Bosons with three-body repulsion on the chain at fixed chemical potential: moment bootstrap

Each site of the infinite chain holds any number of bosons, n = b†b. A site has 2 neighbours.
H = −Σ_⟨ij⟩ (b_i†b_j + h.c.) + ¾ Σ n_i(n_i − 1) + ¼ Σ n_i(n_i − 1)(n_i − 2).
Bound e, the lowest energy per site over all particle numbers.

Bounds and proved ranges are rounded outwards (lower ends down, upper ends up). Gaps come from the rounded bounds.

For a first lower bound, dropping (b_i − b_j)†(b_i − b_j) ≥ 0 from every bond leaves ¾n(n − 1) + ¼n(n − 1)(n − 2) − 2n on each site. For n = 0, 1, 2, … this convex function starts 0, −2, −5/2, 0, 7, so e ≥ −5/2.

Trial states give the upper bounds −1.4425 from a mean-field product with ⟨n⟩ = 1.30 and |⟨b⟩| = 1.08; −1.5183 from a product of clusters of 4 sites; −1.5514, −1.5689, −1.5710 and −1.5711 from matrix-product states of bond dimension 2, 4, 8 and 12.

The bootstrap works with the moments of a large periodic lattice's ground state, which stays a ground state when averaged over the space group, complex conjugation and the global phase. Let 1 be a neighbour of site 0, and average over the choices. Then
e = ¾⟨b†²b²⟩ + ¼⟨b†³b³⟩ − 2⟨b₀†b₁⟩.
Minimizing this under constraints that the ground state obeys gives a lower bound. For any operators O, the matrix ⟨O†O′⟩ is positive (positivity), and ⟨[H, O]⟩ = 0 (stationarity). As no O can lower the energy, the matrix G(O, O′) = ½⟨O†[H, O′] + O′†[H, O]⟩ is positive too (stability). For example,
G(b, b) = −(3/2)⟨b†²b²⟩ − ¾⟨b†³b³⟩ + 2⟨b₀†b₁⟩
G(b†, b†) = 3⟨n⟩ + (15/4)⟨b†²b²⟩ + ¾⟨b†³b³⟩ − 2⟨b₀†b₁⟩
G(n, n) = 2⟨b₀†b₁⟩
G(b², b²) = −(3/2)⟨b†²b²⟩ − (9/2)⟨b†³b³⟩ − (3/2)⟨b†⁴b⁴⟩ + 4⟨b₀†²b₀b₁⟩
G(b†b², b†b²) = −(3/2)⟨b†²b²⟩ − (15/2)⟨b†³b³⟩ − (21/4)⟨b†⁴b⁴⟩ − ¾⟨b†⁵b⁵⟩ + 4⟨b₀†²b₀b₁⟩ + 2⟨b₀†³b₀²b₁⟩
G(b†², b†²) = 3 + 33⟨n⟩ + (93/2)⟨b†²b²⟩ + (33/2)⟨b†³b³⟩ + (3/2)⟨b†⁴b⁴⟩ − 8⟨b₀†b₁⟩ − 4⟨b₀†²b₀b₁⟩
G(b, b†b²) = −(3/2)⟨b†²b²⟩ − 3⟨b†³b³⟩ − ¾⟨b†⁴b⁴⟩ + 2⟨b₀†²b₀b₁⟩

The first rung is positivity for the operators 1, b₀², b₀³, and b, b† and n on site 0 and its 2 neighbours. Later rungs add stationarity and stability, which grow with the moments in use, and these groups of operators with their adjoints (not counting any that the first rung has):
hops (16 operators): b_i†b_j, n_j on bonds with an end within two steps
far (24 operators): b within seven steps
two-step (6 operators): b_i†b_k for two-step paths that contain site 0
cubics (70 operators): b_i, n_i b_i, n_i b_j, b_i†b_j² on the hops' bonds
pairs (25 operators): b_i², b_i b_j there
quartics (37 operators): b_i†²b_i², b_i†²b_i b_j, n_i n_j there
integers: ⟨O†(n₀ − m)(n₀ − m − 1)O′⟩ is positive, for m = 0…3 and O of degree 2 or less
Each dual certificate is checked in interval arithmetic. Its residual is controlled by a priori bounds ⟨b†ᵏbᵏ⟩ ≤ 2.4, 3.2, 5.5, 11, … for k = 1, 2, …, which follow from G(bᵏ, bᵏ) ≥ 0.

Each row keeps the earlier constraints. Where there was a choice, the first column shows the gap that each candidate would leave, and the best was taken. Gaps to −1.5711 are relative to the size of the best trial state's hopping energy, which is 2.46.
gap if added | added | moments | largest matrix | e ≥ | gap | seconds (other candidates excluded)
– | first rung | 7 | 4 | −2.5209 | 39% | 0.02
– | stationarity and stability | 12 | 4 | −2.5209 | 39% | 0.02
hops 12%, far 39%, two-step 26%, cubics 5.1%, pairs 39%, quartics 36%, integers 38% | cubics | 123 | 38 | −1.6975 | 5.1% | 0.1
hops 2.0%, far 5.0%, two-step 3.4%, pairs 5.1%, quartics 3.7%, integers 5.1% | hops | 187 | 38 | −1.6194 | 2.0% | 0.2
far 1.8%, two-step 1.9%, pairs 2.0%, quartics 1.9%, integers 1.8% | far | 227 | 46 | −1.6163 | 1.8% | 0.2
two-step 1.8%, pairs 1.8%, quartics 1.7%, integers 1.8% | quartics | 369 | 57 | −1.6140 | 1.7% | 0.4
two-step 1.7%, pairs 1.7%, integers 1.6% | integers | 419 | 57 | −1.6108 | 1.6% | 0.5
two-step 1.6%, pairs 1.6% | two-step | 558 | 63 | −1.6093 | 1.6% | 0.8
– | pairs | 653 | 63 | −1.6082 | 1.5% | 1
The last rung has 31 stationarity equations. Its gap is 2.3% without hops, 2.1% without cubics, 1.7% without quartics, 1.7% without stability, 1.7% without integers, 1.6% without far, 1.6% without two-step, 1.6% without pairs and still 1.5% without stationarity.

Some optimal moments of the first and last rungs follow. They are uncertified, and quantities at an optimum use their unrounded values. Extremizing a moment on the last rung, with the energy held below the best trial state's, proves a range for it. A dash marks a first-rung moment that isn't in e.
moment | first rung | last rung | proved range
⟨n⟩ | 1.83 | 1.37 | 1.17 to 1.50
⟨b†²b²⟩ | 1.53 | 1.08 | 0.75 to 1.35
⟨b₀†b₁⟩ | 1.83 | 1.25 | 1.09 to 1.37
⟨n₀n₁⟩ | – | 1.68 | 1.20 to 2.06
⟨b†³b³⟩ | 0.00 | 0.36 | 0.17 to 0.63
The density is strictly between 1 and 2, which excludes a Mott insulator of integer filling. In all, −1.6082 ≤ e ≤ −1.5711. Fitted to the last rung's moments, the operator A ≈ b₀ + 0.24n₀b₀ − 0.69 Σ_j b_j + 0.13n₀ Σ_j b_j − 0.086 Σ_j n_j b_j has ⟨A†A⟩ = 0.0018 before rounding, against 1.4 for its first term alone, so its square is a nearly tight constraint.

With stationarity, stability, cubics, hops and far added, at other chemical potentials:
coefficient of Σ n | e ≥ | trial state's e | ⟨n⟩
3/4 | −0.728 | −0.695 | 0.79 to 1.16
3/8 | −1.137 | −1.098 | 0.98 to 1.37
−3/8 | −2.160 | −2.108 | 1.31 to 1.72
−3/4 | −2.762 | −2.703 | 1.46 to 1.88